Making a bootstrap see the offset charge of a loop of three Josephson junctions

Superconducting islands 1 and 2 and the ground, 0, are joined by the junctions 1–0, 1–2 (area 2, two pairs at a time, flux phase π) and 2–0. A junction of the default area, 1, has capacitance C and Josephson energy 2, in units of e²/2C. A further capacitance C joins 1–2. H = 4(n − g)ᵀc⁻¹(n − g) + V, where c is the capacitance matrix in units of C, nⱼ = −i ∂/∂φⱼ counts Cooper pairs, with no cut-off, the offset charges are g = (0.5, 0), and
  V = −2 cos φ₁ − 2 cos φ₂ + 4 cos(2φ₁ − 2φ₂).
Bound the ground energy E₀.

Bounds, including those on ε, are rounded outwards (lower ones down, upper ones up). Gaps and percentages come from the printed numbers.

Here c = [4, −3; −3, 4], so the charging energy at g = 0 is (16n₁² + 24n₁n₂ + 16n₂²)/7. With the offsets it is (16n₁² + 24n₁n₂ + 16n₂² − 16n₁ − 12n₂ + 4)/7. With uⱼ = exp(iφⱼ), n − g has the same commutators as n, so squares alone can't prove more than the ground energy at g = 0. But charges are integers, which makes each of these products P nonnegative:
  n₁(n₁ − 1), n₂(n₂ − 1), (n₁ + n₂)(n₁ + n₂ − 1), (n₁ − n₂)(n₁ − n₂ − 1)

The bound that ignores the offset is min ε, where ε is the local energy of any exp F at g = 0. Take
  F = 0.5 cos φ₁ + 0.5 cos φ₂ − 0.4 cos(2φ₁ − 2φ₂)
  ∂₁F = −0.5 sin φ₁ + 0.8 sin(2φ₁ − 2φ₂)
  ∂₂F = −0.5 sin φ₂ − 0.8 sin(2φ₁ − 2φ₂)
  ε = (−164 − 150 cos φ₁ − 150 cos φ₂ + 50 cos 2φ₁ + 75 cos(φ₁ + φ₂) − 75 cos(φ₁ − φ₂) + 50 cos 2φ₂ + 40 cos(2φ₁ − φ₂) + 40 cos(φ₁ − 2φ₂) + 380 cos(2φ₁ − 2φ₂) − 40 cos(3φ₁ − 2φ₂) − 40 cos(2φ₁ − 3φ₂) + 64 cos(4φ₁ − 4φ₂))/175
A sum of squares proves ε ≥ −3.7, so E₀ ≥ −3.7. With more harmonics,
  F = 0.45 cos φ₁ + 0.45 cos φ₂ + 0.01 cos(φ₁ + φ₂) − 0.06 cos(φ₁ − φ₂) − 0.63 cos(2φ₁ − 2φ₂) − 0.03 cos(4φ₁ − 4φ₂)
  ε = (−24163 − 17045 cos φ₁ − 17045 cos φ₂ + 4050 cos 2φ₁ + 7475 cos(φ₁ + φ₂) − 8787 cos(φ₁ − φ₂) + 4050 cos 2φ₂ + 315 cos(2φ₁ + φ₂) + 5400 cos(2φ₁ − φ₂) + 315 cos(φ₁ + 2φ₂) + 5400 cos(φ₁ − 2φ₂) + 7 cos(2φ₁ + 2φ₂) + 16612 cos(2φ₁ − 2φ₂) − 5670 cos(3φ₁ − 2φ₂) − 5670 cos(2φ₁ − 3φ₂) + 1368 cos(3φ₁ − 3φ₂) + 540 cos(4φ₁ − 3φ₂) + 540 cos(3φ₁ − 4φ₂) + 6276 cos(4φ₁ − 4φ₂) − 540 cos(5φ₁ − 4φ₂) − 540 cos(4φ₁ − 5φ₂) + 144 cos(5φ₁ − 5φ₂) + 3024 cos(6φ₁ − 6φ₂) + 144 cos(8φ₁ − 8φ₂))/17500
Now ε ≥ −3.23, so E₀ ≥ −3.23. On the charge states (−1, 2), (0, 0), (0, 1), (1, −1), (1, 0),
  H = [4, 0, 0, 0, 2; 0, 4/7, −1, 0, −1; 0, −1, 8/7, 0, 0; 0, 0, 0, 8/7, −1; 2, −1, 0, −1, 4/7],
and the vector (−0.38, 0.69, 0.28, 0.41, 1) gives E₀ ≤ −1.2.

Level L imposes ⟨O†O⟩ ≥ 0 on products of up to L of V's exponentials, or up to L − 1 and one charge, and ⟨O†PO⟩ ≥ 0 on products of up to L − 1. The duals are checked exactly. The gap is the distance to the best upper bound, relative to the shift E₀(g) − E₀(0) ≈ 0.0414.

L | free moments | lower bound without P | with P | gap | seconds
1 | 23 | −4.053 | −4.053 | 34 | 0.03
2 | 138 | −2.74742 | −2.71596 | 1.9 | 0.7

A trial state with all |nⱼ| ≤ 15 gives E₀ ≤ −2.637. At g = 0, the last bound without P and a similar trial state put E₀(0) in [−2.74742, −2.67844], so these bounds don't prove that the shift is positive. At level 2 the heaviest term with P is about 0.77 O†PO, with P = (n₁ + n₂)(n₁ + n₂ − 1) and O ≈ 1 − 0.2u₁ − 0.2u₂ − 0.2u₂⁻¹ − 0.2u₁⁻¹, rounded to tenths and without any smaller terms.

kept at level 2 (selected cases) | lower bound | part of the full gain
no P | −2.74742 | 0%
only ⟨P⟩ ≥ 0 | −2.74742 | 0%
only single islands' P | −2.74742 | 0%
only P = n₁(n₁ − 1) | −2.74742 | 0%
only P = n₂(n₂ − 1) | −2.74742 | 0%
only P = (n₁ + n₂)(n₁ + n₂ − 1) | −2.71596 | 100%
everything | −2.71596 | 100%

The last optimum without P has ⟨n⟩ = g, and its least ⟨P⟩ is ⟨(n₁ + n₂)(n₁ + n₂ − 1)⟩ = 0.064, so ⟨P⟩ ≥ 0 by itself doesn't exclude it.

As the first offset varies:

g₁ | E₀, from level 2 and a trial state
0 | [−2.748, −2.678]
0.1 | [−2.748, −2.674]
0.2 | [−2.745, −2.664]
0.3 | [−2.733, −2.652]
0.4 | [−2.721, −2.641]